The ground-state spin of Mn₈ as a triply bridged double cubane

All 8 sites are Mn²⁺ (s = 5/2). H = Σ J Sᵢ·Sⱼ over 15 bonds (model values, cm⁻¹):
J = 6 on 2–7, 3–6, 4–5
J = 3 on 2–3, 2–4, 3–4, 5–6, 5–7, 6–7
J = 2 on 1–2, 1–3, 1–4, 5–8, 6–8, 7–8
Without diagonalizing, which total spin from 0 to 20 has the least energy E(S)? M is the total Sᶻ.

Bounds are rounded outwards (lower ones down, upper ones up). Differences and the percentage come from the printed bounds.

Lieb–Mattis fails on the loop 1–2–3–1, with its 3 antiferromagnetic bonds. A best collinear state turns 2, 3, 5, 8 down and frustrates 1–4, 2–3, 5–8, 6–7, for an energy −300 + 2×62.5 = −175 and |M| = 0.

S(A) sums the spins on the sites A, and a ⊗ b → c gives the sizes of two spins and of their sum. In a coupled state Sᵢ acts as gᵢS(A) (projection theorem), with g = 1 at first. Joining A to B adds the energy K times the product S(A)·S(B), where K = Σ J gᵢgⱼ over the bonds between them:
  Align S(1,5) to 5: g = 1/2.
  Align S(2,6) to 5: g = 1/2.
  Align S(3,7) to 5: g = 1/2.
  Align S(4,8) to 5: g = 1/2.
  S(2,6) with S(3,7), 5 ⊗ 5 → 0: product (0 − 30 − 30)/2 = −30, K = 2×3×(1/2)×(1/2) + 2×6×(1/2)×(1/2) = 4.5, energy −135.
  S(1,5) with S(4,8), 5 ⊗ 5 → 0: product (0 − 30 − 30)/2 = −30, K = 2×2×(1/2)×(1/2) + 6×(1/2)×(1/2) = 2.5, energy −75.
So min E ≤ −135 − 75 = −210, with S = 0. A matrix-product state certifies E(0) ≤ −218.33. Any sector with a lower bound above that is out.

Split H − 15.5M into solvable pieces, whose minima add up to a lower bound. M′ is a piece's own M:
  6 S₂·S₇ − 6M′ is least at 5/2 ⊗ 5/2 → 0: 6×(−8.75) − 6×0 = −52.5; likewise S₃·S₆ and S₄·S₅
  0.5 S(2,3,4)² − 1.5M′ is least at spin 1/2: 0.5×0.75 − 1.5×(1/2) = −0.375; likewise S(5,6,7)²
  S(1,2,3,4)² − 8M′ is least at spin 3: 12 − 8×3 = −12; likewise S(5,6,7,8)²
Bonds in several pieces get their full J: 2 + 1 = 3 on 2–3 (and bonds equivalent by symmetry). The pieces' fields total 8 on 1, 8; 8 + 6 + 1.5 = 15.5 on 2…7. The field missing on single spins costs at most 2×7.5×(5/2) = 37.5. Subtract the squares' s(s+1) terms, 96.25. The sum is −3×52.5 − 2×0.375 − 2×12 − 37.5 − 96.25 = −316, so at M = S, E(S) ≥ −316 + 15.5S. That reaches −218.33 at S ≈ 6.30, and excludes S ≥ 7.

A moment bound minimizes ⟨H⟩ requiring only ⟨O†O⟩ ≥ 0 for spin polynomials O of a given degree (at degree 3, scalars and vectors on connected sites), and that S² acts as S(S+1) in the moments used. Optimality adds two facts about a sector's lowest state: ⟨[H, Sᵢ·Sⱼ×Sₖ]⟩ = 0, and ⟨[O, [H, O]]⟩ ≥ 0 for O = Σ c Sᵢ·Sⱼ. Certified bounds on E(S) (costs are for S = 0), with a dash where one wasn't run:
S | multiplets | degree 1 (6 moments, <0.1 s) ≥ | degree 2 (59, <0.1 s) ≥ | + optimality (59, <0.1 s) ≥ | + degree 3 (305, 0.8 s) ≥ | trial ≤
0 | 2666 | −247.92 | −221.29 | −220.79 | −218.64 | −218.33
1 | 7700 | −247.31 | −220.69 | −220.25 | −218.11 | −217.65
2 | 11,900 | −246.08 | −219.50 | −219.01 | −216.85 | –
3 | 14,875 | −244.23 | −217.69 | – | – | –
4 | 16,429 | −241.77 | −215.17 | – | – | –
5 | 16,576 | −238.51 | −211.38 | – | – | –
6 | 15,520 | −232.36 | −202.57 | – | – | –
The spins not listed are already excluded.

Degree 1 removes none; degree 2 removes S = 3 to 6; optimality removes none; degree 3 removes S = 1 and 2. E(0) is enclosed to 0.31 cm⁻¹ (0.14% of 218.33). So the ground state has S = 0, as the collinear state suggests. The lowest level of another spin lies between −218.11 + 218.33 = 0.22 and −217.65 + 218.64 = 0.99 cm⁻¹ higher.

Uncertified, symmetrized ⟨Sᵢ·Sⱼ⟩ at S = 0 in the last relaxation (trial state in brackets), for one bond of each symmetry class: −2.03 (−1.98) on 1–2, −2.75 (−2.77) on 2–3, −8.05 (−8.04) on 2–7.